A semiclassical series with a proved remainder for a deep well in three dimensions

(a) A particle in three dimensions has H = −∇² + V with V = g²F² and F = r⁵ + r (ħ²/2m = 1). E₀ is its lowest energy. Enclose E₀ for every g > 0.
(b) E₀ is its lowest energy with angular momentum ℓ = 1. The rest is as in (a).
(c) E₀ is its lowest energy with angular momentum ℓ = 2. The rest is as in (a).

Bounds are rounded outwards (lower ones down, upper ones up). Percentage gaps come from the rounded numbers as printed.

(a) The ground state has no node, so work among radial states. Here ∇²ψ = ψ″ + 2ψ′/r, with weight r².

If exp(−∫W) decays, E₀ lies between the extremes of the local energy U = V + div W − W², where div W = W′ + 2W/r. With W = gF + W₁, U = g(div F − 2FW₁) + A, where A = div W₁ − W₁². F grows while the corrections stay bounded, so the decay is assured.

Here div F = 7r⁴ + 3, which is 3 where F = 0. W₁ = 7r³/(2(r⁴ + 1)) makes the bracket equal to that everywhere, and A = −35r²(r⁴ − 2)/(4(r⁴ + 1)²). Now
  (r⁴ + 1)²(A + 2) = 2r⁸ − 35r⁶/4 + 4r⁴ + 35r²/2 + 2 = r²(r² − 8/3)²(2r² + 23/12) + 209r²/54 + 2 ≥ 0
  (r⁴ + 1)²(21/4 − A) = 21r⁸/4 + 35r⁶/4 + 21r⁴/2 − 35r²/2 + 21/4 = (r² − 1/2)²(21r⁴/4 + 14r² + 21) + 35r⁴/16 ≥ 0
so 3g − 2 ≤ E₀ ≤ 3g + 21/4.

At three couplings, the last bounds on E₀ and their gap as a share of the energy itself are
g | lower | upper | numerical (uncertified) | gap
4 | 10.0 | 17.3 | 15.1 | 48%
16 | 46.0 | 53.3 | 49.4 | 15%
64 | 190.0 | 197.3 | 192.4 | 3.8%

(b) Writing ψ = rYf(r), with Y a spherical harmonic, makes f a radial function in 5 dimensions, with ∇²f = f″ + 4f′/r and weight r⁴.

If exp(−∫W) decays, E₀ lies between the extremes of the local energy U = V + div W − W², where div W = W′ + 4W/r.

Here div F = 9r⁴ + 5, which is 5 where F = 0. W₁ = 9r³/(2(r⁴ + 1)) makes the bracket equal to that everywhere, and A = −9r²(3r⁴ − 14)/(4(r⁴ + 1)²). Now
  (r⁴ + 1)²(A + 3/2) = 3r⁸/2 − 27r⁶/4 + 3r⁴ + 63r²/2 + 3/2 = (r² − 3)²(3r⁴/2 + 9r²/4 + 1/6) + 17r⁴/6 + 49r²/4 ≥ 0
  (r⁴ + 1)²(39/4 − A) = 39r⁸/4 + 27r⁶/4 + 39r⁴/2 − 63r²/2 + 39/4 = (r² − 1/2)²(39r⁴/4 + 33r²/2 + 849/28) + (363/112)(r² − 9/11)² ≥ 0
so 5g − 3/2 ≤ E₀ ≤ 5g + 39/4.

At three couplings, the last bounds on E₀ and their gap as a share of the energy itself are
g | lower | upper | numerical (uncertified) | gap
4 | 18.5 | 29.8 | 27.4 | 41%
16 | 78.5 | 89.8 | 84.0 | 13%
64 | 318.5 | 329.8 | 321.2 | 3.5%

(c) Writing ψ = r²Yf(r), with Y a spherical harmonic, makes f a radial function in 7 dimensions, with ∇²f = f″ + 6f′/r and weight r⁶.

If exp(−∫W) decays, E₀ lies between the extremes of the local energy U = V + div W − W², where div W = W′ + 6W/r.

Here div F = 11r⁴ + 7, which is 7 where F = 0. W₁ = 11r³/(2(r⁴ + 1)) makes the bracket equal to that everywhere, and A = −11r²(r⁴ − 18)/(4(r⁴ + 1)²). Now
  (r⁴ + 1)²(A + 1) = r⁸ − 11r⁶/4 + 2r⁴ + 99r²/2 + 1 = r⁴(r² − 11/8)² + 7r⁴/64 + 99r²/2 + 1 ≥ 0
  (r⁴ + 1)²(16 − A) = 16r⁸ + 11r⁶/4 + 32r⁴ − 99r²/2 + 16 = r²(r² − 1/2)²(16r² + 75/4) + (187/4)(r² − 51/88)² + 839/2816 ≥ 0
so 7g − 1 ≤ E₀ ≤ 7g + 16.

At three couplings, the last bounds on E₀ and their gap as a share of the energy itself are
g | lower | upper | numerical (uncertified) | gap
4 | 27.0 | 44.0 | 41.4 | 41%
16 | 111.0 | 128.0 | 120.2 | 14%
64 | 447.0 | 464.0 | 450.6 | 3.8%